A quantum dot of 15 unit cubes in two layers

Layer 1:
· A B ·
C D E F
G H I J
K · · ·

Layer 2:
· · · ·
L M N O
· · · ·
· · · ·

Layers are stacked along z, with x to the right and y up the page. Bound the lowest eigenvalue λ of the continuum −∇² in the union of A to O, with ψ = 0 on its surface. How is the kinetic energy shared between the directions?

Bounds, including the ranges in percent, are rounded outwards (lower ones down, upper ones up). Gaps and those ranges come from the printed bounds.

Enlarging the dot lowers λ, so the enclosing 4×4×2 box gives λ ≥ π²(1/16 + 1/16 + 1/4) ≥ 3.701. The ball of the same volume 15, with a radius just under 1.5300, lies lower too (Faber–Krahn), so λ ≥ π²/1.5300² ≥ 4.216. Along a wall-to-wall chord of length ℓ, the kinetic energy is at least π²/ℓ² per unit probability. Summed over the axis-parallel chords through a point, 1/ℓ² is 1/16 + 1/9 + 1/4 = 61/144 in C, D and E; 1/16 + 1/4 + 1/4 = 9/16 in F; 1/16 + 1/9 + 1 = 169/144 in G, H and I; 1/16 + 1/4 + 1 = 21/16 in J, L, M, N and O; 1/9 + 1/4 + 1 = 49/36 in A and B; 1/9 + 1 + 1 = 19/9 in K. So λ ≥ 61π²/144 ≥ 4.180.

A plane section, which costs at least its own lowest level (certified separately), can replace two of the chords. Each cube then pays for its section and for the chord normal to it.

normal | sections and their lower bounds | a cheapest cube | λ ≥
x | ADHM, BEIN 8.10; CGKL 9.35; FJO 9.58 | D: 8.10 + π²/16 | 8.71
y | CDEFLMNO 3.08; GHIJ 10.48; AB 12.33; K 19.73 | C: 3.08 + π²/9 | 4.17
z | ABCDEFGHIJK 2.26; LMNO 10.48 | C: 2.26 + π²/4 | 4.72

The inscribed 4×2×1 box CDEFGHIJ gives λ ≤ 21π²/16 ≤ 12.96. A better trial state mixes the normalized ground states of three boxes, each extended by zero: u₁ on CDEFGHIJ (4×2×1, level 12.96), u₂ on CDEFLMNO (4×1×2, level 12.96) and u₃ on ABDEHI (2×3×1, level 13.44). Where they overlap, (∫uᵢuⱼ, ∫∇uᵢ·∇uⱼ) is (0.360, 2.00) for u₁u₂; (0.687, 7.97) for u₁u₃; (0.364, 1.53) for u₂u₃. These are rounded to the safe side, and ψ = 5u₁ + 10u₂ + 7u₃ has ∫ψ² ≥ 309.05 and ∫|∇ψ|² ≤ 3250.66, so λ ≤ 10.52.

Hersch's method gives each shared face its own number p, and adds p∫ψ² over that face to the energy on one side and −p∫ψ² on the other, which changes nothing in total. Each cube then separates into intervals with these Robin coefficients at their ends (∞ at walls), and λ is at least the lowest cube's level. The table gives each interval's two coefficients and its ground state, with rounded constants and coordinates measured within the cube, and adds up the exact levels, each rounded down.

cube | x ends: ground state | y | z | level ≥
A | (∞, 0.1): sin(1.63x) | (−2.1, ∞): sinh(2.03(1−y)) | (∞, ∞): sin(πz) | 2.66 − 4.12 + 9.86 = 8.40
B | (−0.1, ∞): sin(1.50(1−x)) | (−2, ∞): sinh(1.92(1−y)) | (∞, ∞): sin(πz) | 2.26 − 3.67 + 9.86 = 8.45
C | (∞, −1.3): sinh(0.978x) | (1.6, ∞): sin(2.20(1−y)) | (∞, 1.4): sin(2.15z) | −0.96 + 4.83 + 4.61 = 8.48
D | (1.3, 0): cos(0.943(1−x)) | (1.5, 2.1): cos(1.65y − 0.74) | (∞, 1.6): sin(2.20z) | 0.88 + 2.70 + 4.83 = 8.41
E | (0, 1.3): cos(0.943x) | (1.6, 2): cos(1.65y − 0.77) | (∞, 1.6): sin(2.20z) | 0.88 + 2.72 + 4.83 = 8.43
F | (−1.3, ∞): sinh(0.978(1−x)) | (1.6, ∞): sin(2.20(1−y)) | (∞, 1.4): sin(2.15z) | −0.96 + 4.83 + 4.61 = 8.48
G | (∞, −0.6): sin(1.05x) | (3.3, −1.6): sinh(1.55y + 0.51) | (∞, ∞): sin(πz) | 1.10 − 2.40 + 9.86 = 8.56
H | (0.6, 0): cos(0.705(1−x)) | (∞, −1.5): sinh(1.29y) | (∞, ∞): sin(πz) | 0.49 − 1.66 + 9.86 = 8.69
I | (0, 0.8): cos(0.791x) | (∞, −1.6): sinh(1.43y) | (∞, ∞): sin(πz) | 0.62 − 2.04 + 9.86 = 8.44
J | (−0.8, ∞): sin(0.759(1−x)) | (∞, −1.6): sinh(1.43y) | (∞, ∞): sin(πz) | 0.57 − 2.04 + 9.86 = 8.39
K | (∞, ∞): sin(πx) | (∞, −3.3): sinh(3.29y) | (∞, ∞): sin(πz) | 9.86 − 10.83 + 9.86 = 8.89
L | (∞, −1): x | (∞, ∞): sin(πy) | (−1.4, ∞): sinh(1.14(1−z)) | 9.86 − 1.31 = 8.55
M | (1, 0): cos(0.860(1−x)) | (∞, ∞): sin(πy) | (−1.6, ∞): sinh(1.43(1−z)) | 0.74 + 9.86 − 2.04 = 8.56
N | (0, 1): cos(0.860x) | (∞, ∞): sin(πy) | (−1.6, ∞): sinh(1.43(1−z)) | 0.74 + 9.86 − 2.04 = 8.56
O | (−1, ∞): (1−x) | (∞, ∞): sin(πy) | (−1.4, ∞): sinh(1.14(1−z)) | 9.86 − 1.31 = 8.55

Hence λ ≥ 8.39, set by J, which falls short of the planes' 8.71. Subdividing tightens this. Each row below uses the optimal p on its grid for the lower bound, and Rayleigh–Ritz with piecewise triquadratic functions for the upper one. Graded parts grow as 1:3:5 from both ends.

parts per side | numbers p | functions | lower | upper | gap/upper | time
1 | 21 | 43 | 8.48 | 9.53 | 11% | 8 ms
2 equal | 264 | 615 | 8.64 | 9.37 | 7.8% | 30 ms
4 equal | 2496 | 6223 | 8.92 | 9.29 | 4.0% | 0.4 s
4 graded | 2496 | 6223 | 9.02 | 9.26 | 2.6% | 0.5 s
6 graded | 8856 | 22583 | 9.12 | 9.25 | 1.4% | 4.4 s

Let T be the ground state's kinetic energy along one axis. Multiplying that term by t is the same as dividing lengths along the axis by √t, and the new level is at most 9.25 + (t − 1)T.

axis | t | lower | upper | hence
x | 0.64 | 8.72 | 8.96 | T ≤ 1.48
x | 1.44 | 9.36 | 9.61 | T ≥ 0.250
y | 0.64 | 7.51 | 7.70 | T ≤ 4.84
y | 1.44 | 10.28 | 10.55 | T ≥ 2.34
z | 0.64 | 7.08 | 7.26 | T ≤ 6.03
z | 1.44 | 10.88 | 11.16 | T ≥ 3.70

With 9.12 ≤ λ ≤ 9.25, T is 2% to 17% of λ along x (the best trial state has 8.8%), 25% to 54% of λ along y (the best trial state has 38.3%) and 40% to 67% of λ along z (the best trial state has 52.9%).